The size of the ground state of a Cornell potential with a Gaussian contact term for strangeonium, from energies alone

In the continuum in three dimensions, H = −2∇² + V(r), in GeV and GeV⁻¹, for two quarks of mass 0.5, with V(r) = −0.5/r + 0.18r − 0.6e^(−r²). Without its wavefunction, bound the ground state's kinetic energy ⟨T⟩, ⟨r²⟩, ⟨1/r⟩, the density at the origin, and the polarizability α, defined by the second-order shift −½αF² under a potential Fz. Each gap is relative to the middle of its interval.

Bounds are rounded outwards (lower ones down, upper ones up), and the least transition energy Δ is rounded down. Gaps and other percentages come from the printed numbers.

Validated node counts give 0.7082629 < E < 0.708263 for the ground state, and put the lowest p level above 1.2304481. So every dipole transition costs at least Δ = 0.522185. The Thomas–Reiche–Kuhn sum Σ(Eₙ − E)|⟨n|z|0⟩|² = 2 then gives ⟨r²⟩ ≤ 6/Δ ≤ 11.491 and ⟨T⟩ ≥ 3Δ/4 ≥ 0.39163 (Bertlmann–Martin).

For any f, the ground-state energy E(δ) of H + δf is concave in δ, with slope ⟨f⟩ at 0. So ⟨f⟩ lies between (E(δ) − E)/δ and (E − E(−δ))/δ, which need only lower bounds on E(±δ) and the upper bound on E. A numerical wavefunction was used to choose the size of δ, but any δ gives valid bounds.

For f = T, which changes the mass:
δ | E(δ) above | lower | E(−δ) above | upper | gap
0.1 | 0.74881 | 0.405 | 0.66373 | 0.446 | 9.6%
0.02 | 0.7166637 | 0.4200 | 0.6997038 | 0.4280 | 1.9%
0.004 | 0.7099555 | 0.4231 | 0.7065639 | 0.4248 | 0.40%

For f = r², H − δf is unbounded below, which gives no upper bound:
δ | E(δ) above | lower
0.005 | 0.761065 | 10.56
0.001 | 0.719311 | 11.04
0.0002 | 0.7104949 | 11.159

For f = 1/r:
δ | E(δ) above | lower | E(−δ) above | upper | gap
0.1 | 0.75255 | 0.442 | 0.66269 | 0.456 | 3.1%
0.02 | 0.7172223 | 0.4479 | 0.6992523 | 0.4506 | 0.60%
0.004 | 0.7100588 | 0.44895 | 0.7064649 | 0.44953 | 0.13%

For f = V′ = 0.5/r² + 0.18 + 1.2r e^(−r²):
δ | E(δ) above | lower | E(−δ) above | upper | gap
0.05 | 0.729121 | 0.417 | 0.686839 | 0.429 | 2.8%
0.01 | 0.7124782 | 0.4215 | 0.7040249 | 0.4239 | 0.57%
0.002 | 0.7091077 | 0.42235 | 0.7074171 | 0.42295 | 0.14%

From ⟨T⟩ ≤ 0.4248, Heisenberg's inequality gives ⟨r²⟩ ≥ 4.5/⟨T⟩ ≥ 10.593, and its Coulomb version gives ⟨1/r⟩ ≤ √(⟨T⟩/2) ≤ 0.46087. The first is exact for a Gaussian and the second for an exponential. At the uncertified true values, ⟨T⟩ ≈ 0.42394, ⟨r²⟩ ≈ 11.189 and ⟨1/r⟩ ≈ 0.44925, these two inequalities miss by 5.1% and 2.5%, while the sum rule misses ⟨r²⟩ by 2.7% and ⟨T⟩ by 7.6%.

Altogether 11.159 ≤ ⟨r²⟩ ≤ 11.491. Since α = 2Σ|⟨n|z|0⟩|²/(Eₙ − E), Cauchy–Schwarz with the sum rule gives α ≥ ⟨r²⟩²/9 ≥ 13.83 (Kirkwood), and replacing each denominator by Δ gives α ≤ 2⟨r²⟩/(3Δ) ≤ 14.68. By Schwinger's identity, |ψ(0)|² = ⟨V′⟩/(8π) is between 0.016804 and 0.016829.

The same steps, at the smallest δ, for other parameters:
- V = −0.5/r + 0.18r + 0.2e^(−r²) has Δ = 0.48412 and 0.3630 ≤ ⟨T⟩ ≤ 0.3792, so 11.86 ≤ ⟨r²⟩ ≤ 12.4, which miss the uncertified 12.213 by 2.9% and 1.5%. Concavity gives ⟨r²⟩ ≥ 12.18, so 16.4 ≤ α ≤ 17.1.